Two-dimensional NH⁷⁺ at a bond length of 0.3, odd in x: finding a lower bound with a short, complete proof

An electron moves in the xz plane around two fixed nuclei on the z axis: A, of charge 7, at z = −0.15, and B, of charge 1, at z = 0.15. Its distances are a from A and b from B. E is the lowest level that is odd in x. In atomic units, without the constant Coulomb energy between A and B,
  H = −∇²/2 + V, with V = −7/a − 1/b.
A large variational calculation gives E ≈ −13.2823 (computed), and the continuum for this symmetry starts at 0. The task is to prove a lower bound without a basis set.

The configurations are |a − b| ≤ 0.3 ≤ a + b. Let c = (a² + b² − 0.09)/(2ab), the cosine of the angle between the directions to A and B. The lowest state is unique and has no nodes beyond those that its symmetry forces, so it is χ times a function of a and b, where χ = x. As ∇²χ = 0, ∇²(χf) = χΔf, where Δf = ∇²f + 2∇χ·∇f/χ. Then
  |∇a|² = 1, |∇b|² = 1, ∇a·∇b = c, Δa = 3/a, Δb = 3/b.

The local energy of φ = χ exp(−S) is
  W = Hφ/φ = V + ΔS/2 − |∇S|²/2.
For any state ψ of this form, integration by parts gives ⟨ψ|H − W|ψ⟩ = ∫|∇ψ − ψ∇φ/φ|²/2 ≥ 0, so E ≥ inf W (Barta's inequality). Here S must be finite inside the region. It may have cusps, but no kink across a line, which would add a delta function to W. To be checked by hand, the proof must be short, so allow at most 20 terms in the numerator of W minus a constant, as one fraction in a and b. Limits are for ε → 0⁺. Proved bounds are rounded outwards.

A beam search adds simple terms to S one at a time, within that limit, with constants sized from the variational calculation. At each step it keeps up to three forms of S, judged by their gap to the computed E and the length of the numerator, and in all it tries about 35. The steps below retrace the winning form, and show in hindsight that all but the last fall short of the final bound. Each new term is compared with others that are picked afterwards, from those that do clearly worse, or from the best few of those that are too long for the search.

Start with S = αa + βb, for which
  W = (3α − 14)/(2a) + (3β − 2)/(2b) − α²/2 − β²/2 − αβc.
A search over simple configurations finds a few that bound inf W from above.
  At a = 0.2, b = 0.5 (on the axis, on the side of A), W is W₁ = −α²/2 − αβ − β²/2 + 15α/2 + 3β − 37.
  At a = 0.5, b = 0.2 (on the axis, on the side of B), W is W₂ = −α²/2 − αβ − β²/2 + 3α + 15β/2 − 19.
So inf W ≤ W₁/2 + W₂/2 = −α²/2 − αβ − β²/2 + 21α/4 + 21β/4 − 28 = −455/32 − (4α + 4β − 21)²/32. Whatever the coefficients, that is at most −14.21.

Some candidates for a term γf, with all the coefficients optimized (computed):
  f | terms in the numerator | best γ | inf W
  ab/(0.5 + ab) | 32 | 0.55 | −14.00
  ab/(0.5 + a + b) | 28 | 1.1 | −13.56
  ab/(a + b) | 20 | 0.86 | −13.68
  ln(0.2 + ab) | 20 | 0.22 | −13.89
  (a − b)² | 15 | −0.33 | −13.44
  ln(0.8 + a − b) | 15 | 0.41 | −13.54
The winning form has f = (a − b)², for which Δf = 16 − 6a/b − 6b/a − 4c, so that S = αa + βb + γ(a − b)².
The optimum has α ≈ 4.56, β ≈ 0.518 and γ ≈ −0.332. To leave room to round the coefficients, aim for E ≥ −13.45. No short proof of that is found, so settle for E ≥ −13.5.

Round the coefficients to fractions one at a time, optimizing the rest again. Repeat with larger denominators, and keep the shortest proof found. With S = 68a/15 + b/2 − (a − b)²/3,
  ∂S/∂a = 68/15 − 2(a − b)/3
  ∂S/∂b = 1/2 + 2(a − b)/3
  ΔS = 68/(5a) + 3/(2b) − 16/3 + 2a/b + 2b/a + 4c/3
Multiply W + 13.5 by D = 9000ab, which is positive, one part at a time:
  D(V + 13.5) = −9000a − 63000b + 121500ab
  DΔS/2 = −270 + 6750a + 61200b + 12000a² − 24000ab + 12000b²
  D|∇S|²/2 = 80ab(34 − 5a + 5b)² + (3 + 4a − 4b)(34 − 5a + 5b)(−9 + 100a² + 100b²) + 125ab(3 + 4a − 4b)²
    = −918 − 1089a + 1089b + 10380a² + 93245ab + 10380b² + 12100a³ − 36300a²b + 36300ab² − 12100b³ − 2000a⁴ + 8000a³b − 12000a²b² + 8000ab³ − 2000b⁴
  N = D(W + 13.5) = 648 − 1161a − 2889b + 1620a² + 4255ab + 1620b² − 12100a³ + 36300a²b − 36300ab² + 12100b³ + 2000a⁴ − 8000a³b + 12000a²b² − 8000ab³ + 2000b⁴
Put a = 3v/10 + w and b = 3/10 − 3v/10 + w, with 0 ≤ v ≤ 1 and w ≥ 0. Then
  20N = 5400 − 29601v − 36030w + 84357v² + 149900w² − 62640v³ + 5184v⁴
    Its terms come closest to cancelling near v = 1, w = 0.12, so try simple squares, including some that are small there, and choose among them by linear programming:
    = 113(1 − v)(5 − 21v)² + 200(3 − 25w)² + 322(1 − 4v)²(1 − v)² + 440(1 − 7w)² + 13 + 174v + 130w + 168v² + 3340w² + 73v³ + 32v⁴
In the final forms, every term is a product of squares and of factors that are nonnegative in the allowed ranges, so W ≥ −13.5 everywhere, and E ≥ −13.5.